The occupation of 5b₁ in H₂BBr from density matrices under an energy cap

H₂BBr is planar (yz), with B–Br in that order along the twofold axis z. It has B–H = 1.20 Å, B–Br = 1.90 Å and ∠HBBr = 118°. Ĥ is the Coulomb Hamiltonian of 8 electrons (34 more are frozen) in 8 orbitals: 4b₂² 11a₁² 4b₁² 5b₂² of Hartree–Fock (RHF) in cc-pVDZ, and the 4 virtual combinations closest to the STO-3G space. Its rounded integrals define a finite-basis problem, not the continuum one. Energies are in mEh, with totals counted from E(RHF) = −2598.251 Eh. The Fock levels are 4b₂ −549 (45% on B), 11a₁ −504 (59% on Br), 4b₁ −439 (92% on Br), 5b₂ −407 (85% on Br), 5b₁ 174 (93% on B), 12a₁ 380 (63% on B), 13a₁ 601 (53% on B) and 6b₂ 678 (52% on B). Percentages are uncertified weights of orbitals on sets of like atoms and, below, of vectors in excitations i → a of the RHF determinant (only the largest are listed).

ψ is the lowest of 480 ¹A₁ states (in C₂v), and A is the occupation of 5b₁, the number of electrons in that orbital. Operators are projected on these states. Enclose ⟨A⟩ in ψ by semidefinite programs over the 337 elements of the one- and two-electron density matrices, given the electron number N, the spin S and an upper bound U on the energy. Bounds are rounded outwards. Widths are taken from the printed bounds; other table entries, intermediate steps and diagnostics use unrounded values.

The one-electron matrix of A has the rounded eigenvalues 0 (×7), 1. Filling the unrounded ones from either end with 4 pairs gives A₋ = 0 ≤ A ≤ A₊ = 2. Every state has ⟨O†O⟩ ≥ 0 for O ~ aa (D), a†a† (Q) and a†a (G), and ⟨O†O + OO†⟩ ≥ 0 for aaa (T1) and a†aa (T2). For O ~ a†a that keep its spin and spatial symmetry, the eigenstate ψ also obeys 7 Brillouin equations ⟨[Ĥ, O]⟩ = 0 (B) and, being the lowest, stability, ⟨[O†, [Ĥ, O]]⟩ ≥ 0 (St). So ⟨A⟩ lies between the extremes of A over all density matrices that pass these tests and have ⟨Ĥ⟩ ≤ U; no gap is needed. With U = −27.06, from full CI, verified dual solutions give these intervals, whose widths are in units of 0.0108, the distance from RHF's 0 to the uncertified true 0.0108:
conditions | largest block | seconds | energy ≥ | ⟨A⟩ | width
D and occupations ≤ 2 | 15 | 0.091 | −1655 | [A₋, A₊] | 190
DQ | 15 | 0.16 | −95 | [A₋, 0.54] | 50
DQG | 22 | 0.31 | −29.9 | [0.001, 0.037] | 3.3
DQG + B | 22 | 0.32 | −29.9 | [0.001, 0.034] | 3.1
DQG + T1 + T2 | 144 | 7.1 | −27.116 | [0.0088, 0.0134] | 0.43
DQG + T1 + T2 + B | 144 | 7.1 | −27.116 | [0.0089, 0.0132] | 0.40

B removes 8.3% of the DQG width. It cannot raise the energy bound, since the relaxed set is closed under orbital rotations. T1 and T2 take the distance from that bound to U from 2.84 to 0.056, for which a square-root law predicts a width of 0.036×√(0.056/2.84) ≈ 0.0051; it is 0.0046. Keeping occupations between 0 and 2, DQG + B gives [A₋, 0.096] without D, [0.000, 0.054] without Q and [A₋, 0.53] without G.

On states of this N and S, with the squares O†O sorted by O's spin, the DQG certificates read, with rounded multipliers, A − 0.001 ⪰ 0.000879(U − Ĥ) + squares, whose mean in ψ includes 65% from singlet G, 14% from triplet D and 14% from triplet G; and 0.037 − A ⪰ 0.00589(U − Ĥ) + squares, whose mean in ψ includes 54% from singlet G, 17% from triplet G and 11% from singlet D. DQG's extreme one-electron density matrices (uncertified) differ most in:
element | of A | at the minimum | in ψ | at the maximum
4b₁–5b₁ | 0 | 0.005 | 0.055 | 0.147
5b₁ | 1 | 0.002 | 0.011 | 0.037
11a₁–12a₁ | 0 | 0.015 | 0.004 | −0.018
4b₁ | 0 | 1.997 | 1.990 | 1.965
The minimum has |⟨[Ĥ, O]⟩| = 12 for the rotation of 4b₁ into 5b₁, and a violated doublet T2 condition, led by a†(13a₁) a(6b₂) a(4b₂). The maximum has |⟨[Ĥ, O]⟩| = 50 for the rotation of 4b₁ into 5b₁, and a violated doublet T2 condition, led by a†(13a₁) a(6b₂) a(4b₂).

Looser caps give these intervals, beside the extremes over genuine states under the same cap:
cap U | all ¹A₁ states (uncertified) | DQG | DQG + B | DQG + B + St
none | – | [A₋, A₊] | [A₋, A₊] | [A₋, A₊]
0 (RHF) | [0.00, 0.14] | [A₋, 0.16] | [A₋, 0.15] | [A₋, 0.15]
−26.1 (CISD) | [0.004, 0.023] | [0.000, 0.043] | [0.001, 0.039] | [0.001, 0.039]
−27.06 (full CI) | [0.0101, 0.0116] | [0.001, 0.037] | [0.001, 0.034] | [0.001, 0.034]